A donor in a prolate valley and a magnetic field

The masses along x, y and z are 1, 1 and 5. In effective atomic units H = ½(p_x + A_x)² + ½(p_y + A_y)² + 0.1p_z² − 1/r, with A = 1.5(−y, x, 0) for a field B = 3. Enclose E, the lowest level with L_z = m = −2 and odd parity under z → −z, in the 3D continuum.

Bounds are rounded outwards (lower ones down, upper ones up). Gaps and percentages come from the printed numbers.

Without the attraction the spectrum starts at E₀ = 1.5, the lowest Landau level.

Lowering every inverse mass to 0.2 and dropping the harmonic term leaves a Coulomb level with n = 4, so E ≥ −1/(2·0.2·4²) − 3 ≥ −3.1563. The kinetic energy contains 0.1(p_x² + p_y² + p_z²) and 0.4(p_x² + p_y²). Each can take part of the charge, as a Coulomb problem in 3 and 2 dimensions with n ≥ 4 and 5/2. Shares in the ratio 3.2 : 5 give E ≥ −1/16.4 − 3 ≥ −3.0610. From above, the trial function r³ e^(−λr) with nℓ = 4f has ⟨H⟩ = (11/30)λ² − 0.25λ − 3 + 16.875/λ², and λ = 2.7 gives E ≤ 1.3129.

To prove E ≥ ε, show that H − ε has no negative eigenvalue. For a share t of the kinetic energy, write H − ε = [t(p² + λ²)/2 − 1/r] + W. The bracket is diagonal in the Sturmians, which are Coulomb functions with the common exponent λ and ⟨1/r⟩ = 1. Its entries are tλn − 1, with n = radial nodes + ℓ + 1, so only the first few are negative. W is a sum of squares ‖Xψ‖². Projecting each Xψ on a few Sturmians can only lower it, and leaves a finite matrix (Bazley–Fox).

Take t = 0.2, λ = 0.67 and ε = 0.5551, so that W = 0.4|p_x − ip_y − 1.5i(x − iy)|² + 0.225(x² + y²) + 0.00001 in this sector, where |X|² means X†X. Drop the last term, which is positive. Let c₁ to c₈ be ψ's coefficients on (nℓ) = 4f, 5f, 6f, 6h, 7f, 7h, 8f, 8h. The bracket is nonnegative on all others, and on these it gives
  −0.464c₁² − 0.33c₂² − 0.196c₃² − 0.196c₄² − 0.062c₅² − 0.062c₆² + 0.072c₇² + 0.072c₈².
Projected on n ≤ 6, the term in |p_x − ip_y − 1.5i(x − iy)|² adds
  158.8(c₁ − 1.150c₂ + 0.5760c₃ − 0.5046c₄ − 0.1159c₅ + 0.1497c₆ + 0.003726c₇ − 0.004051c₈)²
  + 212.6(c₂ − 1.512c₃ + 0.2333c₄ + 0.8480c₅ − 0.5556c₆ − 0.1677c₇ + 0.1824c₈)².
The term in x² + y² adds
  44.89(c₁ − (3√2/4)c₂ + (1/2)c₃ − (√5/5)c₄ − (√30/60)c₅ + (√15/30)c₆)²
  + 61.72(c₂ − √2 c₃ + (4√10/55)c₄ + (√15/5)c₅ − (√30/11)c₆ − 0.1557c₇ + 0.1693c₈)²
  + 32.06(c₃ − 1.351c₅ + (2√330/75)c₇)²
  + 36.72(c₄ − (41√3/90)c₆ + (√78/45)c₈)²
  + 9.875(c₅ − (2√11/11)c₇)²
  + 25.29(c₆ − (√26/13)c₈)².
The sum has the diagonal 203, 535, 705, 101, 261, 133, 18.7, 14.2. Eliminating c₈ down to c₁ gives the pivots 14.2, 14.0, 6.61, 19.2, 5.06, 9.66, 5.88, 1.60. With no negative pivots, E ≥ 0.5551.

Now every square is projected on n ≤ N + 1 and ℓ ≤ max ℓ + 1. The upper bound is Rayleigh–Ritz's on n ≤ N, with its own λ, and both are checked in interval arithmetic.
N | max ℓ | functions | λ | t | lower | upper | gap/binding | seconds, given λ
4 | 3 | 1 | 2.8 | 0.056 | 1.022 | 1.32 | 0.67 | 0.06
5 | 4 | 2 | 3.5 | 0.043 | 1.033 | 1.148 | 0.26 | 0.05
6 | 5 | 4 | 2.9 | 0.051 | 1.0484 | 1.094 | 0.10 | 0.06
8 | 7 | 9 | 2.9 | 0.051 | 1.05243 | 1.0624 | 0.022 | 0.07
10 | 9 | 16 | 2.9 | 0.051 | 1.05297 | 1.0549 | 0.0043 | 0.06
13 | 12 | 30 | 4 | 0.035 | 1.053113 | 1.05329 | 4.0e-4 | 0.07
17 | 16 | 56 | 4 | 0.035 | 1.05312361 | 1.0531314 | 1.7e-5 | 0.07
23 | 20 | 108 | 5 | 0.026 | 1.05312394 | 1.05312423 | 6.5e-7 | 0.09
The binding energy obeys 0.44687577 ≤ E₀ − E ≤ 0.44687606, and relative gaps use its lower end. The earlier lower bounds fall short of the best upper one by 942% (heaviest mass), 921% (split charge) and 111% (the worked projection).

At N = 17 and ε = 1.05312361, W = 0.4825|p_x − ip_y − 1.5i(x − iy)|² + 0.039375(x² + y²) + 0.0825p_z² + 0.00937639. Without the term in |p_x − ip_y − 1.5i(x − iy)|², the bound is 0.94; without x² + y², the bound is 0.976; without p_z², the bound is 0.87.

Keeping only the lowest angular momenta, at N = 17 and the same λ, with t searched afresh:
max ℓ | its weight in ψ at N = 23 (uncertified) | lower | upper
3 | 0.9024 | 1.037 | 1.091
5 | 0.0839 | 1.0505 | 1.0632
7 | 0.0118 | 1.05273 | 1.0555
9 | 0.0016 | 1.053061 | 1.05368
11 | 2.3e-4 | 1.053113 | 1.05325

The best Ritz function's moments (uncertified), with the first trial's in brackets, are ⟨1/r⟩ ≈ 0.574 (0.675), ⟨x² + y²⟩ ≈ 1.93 (2.06), ⟨z²⟩ ≈ 1.90 (1.03), ⟨p_x² + p_y²⟩ ≈ 4.67 (4.86) and ⟨p_z²⟩ ≈ 1.23 (2.43).

Other levels, bounded the same way:
sector | level | lower | upper | level − E ≥ | ≤
m = 0, even in z | 1 | −0.13583 | −0.13574 | −1.18896 | −1.18886
m = 0, odd in z | 1 | 0.75664 | 0.75666 | −0.29649 | −0.29646
m = −1, even in z | 1 | 0.61505 | 0.61506 | −0.43808 | −0.43806

Varying B:
B | E₀ | binding at least | at most
0.9 | 0.45 | 0.28616 | 0.28617
2.1 | 1.05 | 0.39275 | 0.39276
3 | 1.5 | 0.44687 | 0.44688
4.2 | 2.1 | 0.50334 | 0.50335